Classical Heisenberg spins on the AlB₂-type lattice, with J₁, J₂, J₃ and J₃′

The infinite AlB₂-type lattice consists of the integer points (x, y, z) with z even and x − y divisible by 3 (type A), or z odd and x − y not divisible by 3 (type B), with metric R² = 2x² + 2xy + 2y² + z². Each site has a classical unit vector S in three dimensions, and H = Σ J Sᵢ·Sⱼ, counting each pair once, with couplings labelled by symmetry class.

class | R² | example | pairs per site
1 | 2 | (1,0,1) to (0,1,1), B–B | 1
2 | 3 | (0,0,0) to (1,0,1), A–B | 4
3 | 4 | (1,0,−1) to (1,0,1), B–B | 2/3
3′ | 4 | (0,0,0) to (0,0,2), A–A | 1/3

Bound the ground-state energy per site, E₀, for (J₁, J₂, J₃, J₃′) = (−12, −2, 3, 5), (−5, 2, −1, 1), (12, −7, 6, 6) and (−4, 2, 2, 3).

Decimal bounds are rounded outwards (lower ones down, upper ones up). Gaps come from the printed bounds.

The Luttinger–Tisza method relaxes |S| = 1 on every site to ⟨|S|²⟩ = 1 on average. The energy is then a quadratic form in Fourier modes, so E₀ ≥ min λ(k), where λ is the lowest eigenvalue of Λ = ½ Σ J e^(ik·r), summed over the separations r from one sublattice to another. Here k·r = ux + vy + wz, and the sublattices are those of (0,0,0), (0,1,1) and (1,0,1). The nonzero upper entries are
Λ₁₁ = J₃′ cos 2w
Λ₁₂ = (1/2)J₂(e^(i(u−v+w)) + e^(i(u−v−w)) + e^(i(v+w)) + e^(i(v−w)) + e^(i(−u+w)) + e^(i(−u−w)))
Λ₁₃ = (1/2)J₂(e^(i(u+w)) + e^(i(u−w)) + e^(i(−v+w)) + e^(i(−v−w)) + e^(i(−u+v+w)) + e^(i(−u+v−w)))
Λ₂₂ = Λ₃₃ = J₃ cos 2w
Λ₂₃ = (1/2)J₁(e^(i(u−v)) + e^(iv) + e^(−iu))

Symmetric points of the zone, with some exact eigenvalues, are:
k₁ = (0°, 0°, 0°): (2J₃ − 3J₁)/2, and two more
k₂ = (0°, 0°, 90°): (−3J₁ − 2J₃)/2, −J₃′, (3J₁ − 2J₃)/2
k₃ = (120°, 0°, 0°): J₃ (×2), J₃′
k₄ = (120°, 60°, 0°): (J₁ + 2J₃)/2, and two more
k₅ = (120°, 0°, 90°): −J₃′, −J₃ (×2)
k₆ = (120°, 60°, 90°): (−J₁ − 2J₃)/2, −J₃′, (J₁ − 2J₃)/2

For (−12, −2, 3, 5), in terms of each class's mean C = ⟨Sᵢ·Sⱼ⟩, the energy per site is E = −12C₁ − 8C₂ + 2C₃ + (5/3)C₃′ ≥ −71/3. A squared sum of the spins a, b, c, … of a cluster is never negative, and averaging it over the cluster's symmetry images constrains these means. Brackets give the classes of its pairs. Elaborate squares can do better than simple ones, but are listed only where they match the best bound from λ.
On the triangle a (1,0,−1), b (0,0,0), c (1,0,1) [ab, bc in class 2; ac in 3], ⟨|2b − a − c|²⟩ = 6 − 8C₂ + 2C₃, so L₁ = 3 − 4C₂ + C₃ ≥ 0.
On the sites of L₁, L₂ = ⟨|a − b + c|²⟩ = 3 − 4C₂ + 2C₃ ≥ 0.
On the triangle a (0,0,0), b (1,0,1), c (0,0,2) [ab, bc in 2; ac in 3′], L₃ = ⟨|a − b + c|²⟩ = 3 − 4C₂ + 2C₃′ ≥ 0. So E + 18 = (1/3)L₁ + (5/6)L₂ + (5/6)L₃ + 12(1 − C₁) ≥ 0.
In floating point, λ = −18.1149, −21, 3, −3, −5, −9 at the symmetric points. The least found is −21, at k₂. That is weaker than the bound so far. The eigenvector at (0°, 0°, 90°) would need |S|² = (0, 3/2, 3/2) on the sublattices.
Lyons and Kaplan fix ⟨|S|²⟩ on each type of site, so a shift of Λ’s diagonal that sums to zero costs unit spins nothing. Adding −232/25 on A and 116/25 on B lifts the least λ to −17.8485, at k = (0°, 0°, 56.9°). A grid of N steps along each reciprocal period misses at most B(2π/N)²/8, where B sums bounds on Λ's second derivatives in those phases. With B = 56/3, the grid N = 8192 (refined only where needed, in interval arithmetic) has the least λ = −17.84848, and so proves E₀ ≥ −17.8485, in 0.2 s.
Coplanar spins at azimuth k·r + φ on the site at r (one φ for each sublattice), with k = (0°, 0°, 56.9°), φ = (0°, 0°, 0°), all at polar angle 90° (as whenever none is given), have C = (1, 0.54610, −0.40355, −0.40355) and E ≤ −17.8484. So −17.8485 ≤ E₀ ≤ −17.8484. Relative to the size of the upper bound, the gaps were 33% (bonds), 0.85% (squares) and 0.00056% (Lyons–Kaplan, all from the grid and rounding).

For (−5, 2, −1, 1), E = −5C₁ + 8C₂ − (2/3)C₃ + (1/3)C₃′ ≥ −14.
On the sites of L₃, ⟨|a + 2b + c|²⟩ = 6 + 8C₂ + 2C₃′, so L₄ = 3 + 4C₂ + C₃′ ≥ 0. So E + 40/3 = (1/3)L₄ + 5(1 − C₁) + (20/3)(1 + C₂) + (2/3)(1 − C₃) ≥ 0.
Here λ = −13.4743, −13/2, −1, −7/2, −1, −3/2 at the symmetric points. The least found is −13.4743, at k₁. That is weaker than the bound so far. The eigenvector at (0°, 0°, 0°) would need |S|² in about the ratio 0.69 : 1 : 1 on the sublattices.
Adding −7/3 on A and 7/6 on B lifts the least λ to −40/3, at k₁.
Collinear spins with k = (0°, 0°, 0°), φ = (0°, 180°, 180°) have C = (1, −1, 1, 1) and E = −40/3. So E₀ = −40/3. The gaps were 5.0% (bonds) and 0 (squares).

For (12, −7, 6, 6), E = 12C₁ − 28C₂ + 4C₃ + 2C₃′ ≥ −46.
On (0,0,0), (1,0,1), (0,1,1) [bc in 1; ab, ac in 2], L₅ = ⟨|b + c − a|²⟩ = 3 + 2C₁ − 4C₂ ≥ 0.
On the tetrahedron a (0,0,0), b (1,0,1), c (0,1,1), d (0,0,2) [bc in 1; ab, ac, bd, cd in 2; ad in 3′], ⟨|b + c − a − d|²⟩ = 4 + 2C₁ − 8C₂ + 2C₃′, so L₆ = 2 + C₁ − 4C₂ + C₃′ ≥ 0. So E + 23 = 2L₂ + 3L₅ + 2L₆ + 4(1 + C₁) ≥ 0.
Here λ = −16.0322, −24, 6, −7.3441, −6, −12 at the symmetric points. The least found is −24, at k₂. That is weaker than the bound so far. The eigenvector at (0°, 0°, 90°) would need |S|² = (0, 3/2, 3/2) on the sublattices.
Adding −31/4 on A and 31/8 on B lifts the least λ to −161/8, at k₁ and k₂. With B = 211/6, the grid N = 8192 has the least λ = −161/8, and so proves E₀ ≥ −20.1251, in 0.3 s.
Coplanar spins with k = (0°, 0°, 90°), φ = (0°, 0°, 180°) have C = (−1, 0, −1, −1) and E = −18. Coplanar spins with k = (0°, 0°, 90°), φ = (0°, 180°, 0°) and polar angles (0°, 64.1°, 64.1°) have C = (−0.61841, 0.43680, −0.61841, 1) and E ≤ −20.1249. So −20.1251 ≤ E₀ ≤ −20.1249. The gaps were 129% (bonds), 14% (squares) and 0.00099% (Lyons–Kaplan, all from the grid and rounding).

For (−4, 2, 2, 3), E = −4C₁ + 8C₂ + (4/3)C₃ + C₃′ ≥ −43/3.
On the sites of L₁, ⟨|a + 2b + c|²⟩ = 6 + 8C₂ + 2C₃, so L₇ = 3 + 4C₂ + C₃ ≥ 0.
On the sites of L₃, L₈ = ⟨|a + b + c|²⟩ = 3 + 4C₂ + 2C₃′ ≥ 0. So E + 10 = (1/3)L₄ + (4/3)L₇ + (1/3)L₈ + 4(1 − C₁) ≥ 0.
Here λ = −9.6788, −8, 2, 0, −3, −4 at the symmetric points. The least found is −9.7874, at k = (0°, 0°, 32.5°). With B = 34/3, the grids N = 8, 64, 8192 have the least λ = −9.7588, −9.7868, −9.78735, and so prove E₀ ≥ −10.64, −9.801, −9.7874, in 0.2 s. The eigenvector there would need |S|² = (0.886, 1.057, 1.057) on the sublattices.
Adding −22/25 on A and 11/25 on B lifts the least λ to −9.7619, at k = (0°, 0°, 31°). With B = 34/3, the grid N = 8192 has the least λ = −9.7619, and so proves E₀ ≥ −9.7620, in 0.2 s.
Coplanar spins with k = (0°, 0°, 31°), φ = (0°, 180°, 180°) have C = (1, −0.85717, 0.46947, 0.46947) and E ≤ −9.7619. So −9.7620 ≤ E₀ ≤ −9.7619. The gaps were 47% (bonds), 2.4% (squares), 0.26% (Luttinger–Tisza) and 0.0010% (Lyons–Kaplan, all from the grid and rounding).